The spin of five strongly repelling electrons on a six-site cluster with seven bonds

The six sites have one orbital each, and the seven bonds are 1–2–3–4–5, 1–5, 1–6 and 4–6. The Hamiltonian is H = −t Σ hᵢⱼ + U Σ nᵢ↑nᵢ↓, where hᵢⱼ = Σσ (c†ᵢσ cⱼσ + h.c.) hops along a bond. Here t = −1, so energies are in units of |t|.

This finite Hubbard model holds five electrons, and E(S) is its lowest energy with total spin S. Which spin does the ground state have at large U, and from which U on can that be proved?

Each U that suffices for the proof is rounded up, as are bounds marked ≤, and any U up to which a trial state wins is rounded down. Ratios and percentages come from the printed numbers.

The one-electron levels are −2.16425, −1.61803, 0, 0.61803, 0.77287 and 2.39138. The fully polarized state fills the lowest five, for an energy of −2.3914 at any U. There is one hole, and the product of the matrix elements −t is positive around every loop, so Nagaoka's theorem puts that state among the lowest at U = ∞. Let T be the hopping, P project on states with no doubly occupied site, and Q = 1 − P. At U = ∞ only PTP is left.

S | multiplets in P | in Q | lowest of T | lowest of PTP
1/2 | 30 | 180 | −7.5646 | −2.30278
3/2 | 24 | 60 | −5.3285 | −2.32191
5/2 | 6 | 0 | −2.3914 | −2.39138

The sextet wins at U = ∞, and since that state feels no repulsion, its energy E* ≈ −2.39138 is an upper bound at every U. For another spin, let γ be the height of PTP above E*, and κ the depth of T below E*, so that Q(H − E*)Q ≥ U − κ. With B = QTP, the Schur complement shows that this spin lies above E* once U > κ + ‖B(PTP − E*)⁻¹B†‖, and more crudely once U > κ + ‖B‖²/γ. For S = 1/2 the crude value is about 5.1732 + 16.718/0.08860. Keeping all of QHQ gives the exact U at which the spin passes E*. Each value is rounded up and verified (0.04 s in all), and covers every larger U.

S | κ | γ | ‖B‖² | U that suffices: crude | with the resolvent | with all of QHQ
1/2 | 5.1732 | 0.08860 | 16.718 | 194 | 127 | 122
3/2 | 2.9371 | 0.06947 | 10.984 | 162 | 52.8 | 49.3

So the ground state is a sextet for every U ≥ 122. The crude test asks for 1.59 times that, and the resolvent for 1.04 times. The limit is set by S = 1/2, although S = 3/2 comes closer at U = ∞. Trial states show where full polarization fails. Moving the top electron to the lowest orbital with its spin reversed gains 2.9371, and costs U times the double occupancy Σ⟨nᵢ↑⟩⟨nᵢ↓⟩ = 2×0.7559×0.2559 + 2×0.5256×0.0256 + 2×0.7185×0.2185 ≈ 0.728. A Gutzwiller factor g on the doubly occupied amplitudes trades one for the other.

g | ⟨T⟩ − E* ≤ | double occupancy ≤ | beats E* for U <
1 | −2.9371 | 0.72780 | 4.03
0.7 | −2.7870 | 0.56713 | 4.91
0.5 | −2.3601 | 0.40064 | 5.89
0.3 | −1.4162 | 0.19397 | 7.30
0.2 | −0.7107 | 0.09662 | 7.35
0.1 | 0.1007 | 0.02605 | never

The best state with one reversed spin beats E* up to U = 49.2, and one with S = 1/2 up to 121. The threshold for full polarization therefore lies between 121 and 122. The table's best Gutzwiller state gets to 6% of the latter. Uncertified values of E(S) − E*, for the spins that depend on U, are:

U | S = 1/2 | S = 3/2
5 | −2.235 | −0.918
10 | −1.207 | −0.382
20 | −0.549 | −0.126
50 | −0.145 | 0.001
100 | −0.020 | 0.036
200 | 0.036 | 0.053
500 | 0.068 | 0.063

Other electron numbers N < 6 go the same way.

N | E* | other S | κ | γ | ‖B‖² | U with the resolvent | with all of QHQ
2 | −3.7823 (S = 1) | 0 | 0.5462 | 0.4063 | 9.81 | 9.08 | 4.75
3 | −4.3798 (S = 1/2) | 3/2 | −0.5975 | 0.5975 | 0.00 | 0 | 0
4 | −3.7819 (S = 0) | 1 | 2.1646 | 0.0981 | 11.01 | 49.3 | 45.2
4 | the same | 2 | −0.6177 | 0.6177 | 0.00 | 0 | 0